Onsager's bound for 37 ions in a round harmonic trap

37 classical point ions move in three dimensions: 15 of kind A (charge q = 2, stiffness s = 1), 10 of kind B (charge q = 2, stiffness s = 3) and 12 of kind C (charge q = 1, stiffness s = 6). A pair at distance r has the energy qq′/r, and the trap gives each particle qsρ²/2, where ρ is its distance from the centre. Enclose the lowest energy E₀.

Bounds are rounded outwards (lower ones down, upper ones up). Percentage gaps come from the printed bounds.

Onsager's idea is to smear each charge over a ball of radius a. By Newton's theorem that can only lower the repulsions, and it adds the self-energy 3q²/(5a). The result is a charged fluid, whose energy is convex in its density, so it can't lie below the fluid's equilibrium.

The fluid. A layer that encloses the charge y balances at ρ³ = y/s, and adds (3/2)(sy²)^(1/3) per unit charge, whose integral is 0.9(sy⁵)^(1/3). Stiffer kinds lie inside, with empty gaps between them.
kind | y | ρ | energy
C | 0 to 12 | 0 to 1.26 | 102.9
B | 12 to 32 | 1.587 to 2.201 | 337.0
A | 32 to 62 | 3.175 to 3.958 | 583.8
The total is 1023.7.

Smearing also raises a particle's trap energy by (3/10)qsa². The two costs are least at a³ = q/s, when the ball has the fluid's density, and then total 0.9q²/a. The table uses the unrounded a.
kind | a | cost each | cost in all
A | 1.2599 | 2.85732 | 42.9
B | 0.8736 | 4.12097 | 41.2
C | 0.5503 | 1.63541 | 19.6
Subtracting 103.7 gives E₀ ≥ 920.0.

The best of 300 numerical descents gives 920.0 ≤ E₀ ≤ 935.8. Its particles lie at these ρ:
kind | fluid | crystal | 2a | median distance to the nearest particle of any kind
A | 3.17–3.96 | 15 at 3.46–3.49 | 2.52 | 2.26
B | 1.59–2.20 | 10 at 1.82–1.86 | 1.75 | 1.24
C | 0.00–1.26 | 1 at 0.08, 11 at 0.90–0.98 | 1.10 | 0.90

Overlapping balls account for 0.5% of the gap (uncertified, from unrounded values): 29 BC pairs within 1.42, the closest at 1.14 (0.2%) and 29 CC pairs within 1.10, the closest at 0.86 (0.3%). The rest is the smeared crystal's energy above the fluid's. Relative to the correlation energy, 87.90, by which the crystal undercuts the 1023.7 of the fluid, the gap is 18%. Other shapes, each at its best size, do no better:
smearing | lower bound | gap
hollow spheres | 914.8 | 24%
Gaussian clouds | 916.4 | 22%
balls of one radius, 0.884 | 909.7 | 30%

By the virial theorem the trap holds a third of E₀, so in any ground state its energy is between 306.6 and 312.0.